Stability against breakup of charges (−1, −1, +4, −1) of masses (5, 5, 3, 1)

Four point charges move in continuous three-dimensional space, with H = Σ pᵢ²/2mᵢ + Σᵢ<ⱼ qᵢqⱼ/rᵢⱼ and ħ = 1. Particles 1 to 4 have charges −1, −1, +4, −1 and masses 5, 5, 3, 1. E is the bottom of the spectrum, at zero total momentum, with identical particles symmetric in space. Labels such as 13 name groups of particles. Is there a bound state, and by how much?

All bounds are rounded outwards (lower ones down, upper ones up). Percentages come from the printed numbers and, except the first trial function's, are rounded down.

By the HVZ theorem the continuum starts at the lowest breakup into two fragments. A trial energy proves binding only against lower bounds on those. A fragment with no attraction counts as 0, and a pair with attraction −g/r and ν = 1/mᵢ + 1/mⱼ has −g²/(2ν). Triples are bounded below by a verified local energy (Barta) or by their pairs. Upper bounds come from Gaussians or from their own breakups. Rounded outwards:
13, 23: g = 4, ν = 8/15, energy −15
34: g = 4, ν = 4/3, energy −6
123: [−27.2564, −27.2154], at least 81% below its pair 13
134, 234: [−18.9829, −18.9431], at least 26% below its pair 13

The breakups, up to symmetry, are:
fragments | their charges | energy
123 + 4 | +2, −1 | [−27.2564, −27.2154]
134 + 2 | +2, −1 | [−18.9829, −18.9431]
13 + 24 | +3, −2 | −15
12 + 34 | −2, +3 | −6
124 + 3 | −3, +4 | 0
The lowest is 123 + 4. If the lowest breakup has oppositely charged fragments, their 1/r tail binds them. Here every breakup is of that type. So the system is bound whatever a trial function gives.

A first trial function is exp(−Σ aᵢⱼrᵢⱼ²), with a₁₃ = a₂₃ = 13, a₃₄ = 0.74 and the rest zero. Its kinetic energy is (3/2)Σaν ≈ (3/2)(2 × 13 × 8/15 + 0.74 × 4/3) ≈ 22.28. Each ⟨1/r⟩ is √(8/(πΩ)), where Ω is the pair's resistance in a network of conductances aᵢⱼ: Ω₁₂ = 0.1538, Ω₁₃ = Ω₂₃ = 0.07692, Ω₁₄ = Ω₂₄ = 1.428, Ω₃₄ = 1.351. The potential energy is 4.069 − 8 × 5.754 + 2 × 1.335 − 4 × 1.373 ≈ −44.79. The total, about −22.51, is 17% short of −27.2564.

Sums of such Gaussians, symmetrized and with every aᵢⱼ locally optimized as a random search adds terms, under a growing cap on their widths, give in ball arithmetic the upper bounds U. Margins are relative, and rounded down.
Gaussians | U | margin below −27.2564 | below −27.2154 (no proof) | seconds
1 | −25.99 | −4.65% | −4.51% | 0.02
3 | −28.41 | 4.23% | 4.38% | 0.06
8 | −29.03 | 6.50% | 6.66% | 0.2
20 | −29.1506 | 6.94% | 7.11% | 0.8
60 | −29.1686 | 7.01% | 7.17% | 2.1
200 | −29.1695 | 7.01% | 7.18% | 10

U first passes −27.2564 with three Gaussians. The system is bound, by at least 1.91. A separate splitting of H into triples gives E ≥ −29.425, so the binding energy is at most 2.21.

In the last trial state (⟨1/r⟩ is rounded so as to raise the energy, and ⟨r⟩ is uncertified):
pairs | qᵢqⱼ | ⟨1/r⟩ | ⟨r⟩ | ⟨r⟩ of the pair alone
12 | +1 | 5.2208 | 0.254 | –
13, 23 | −4 | 7.4223 | 0.202 | 0.200
14, 24 | +1 | 1.8285 | 0.793 | –
34 | −4 | 1.9594 | 0.779 | 0.500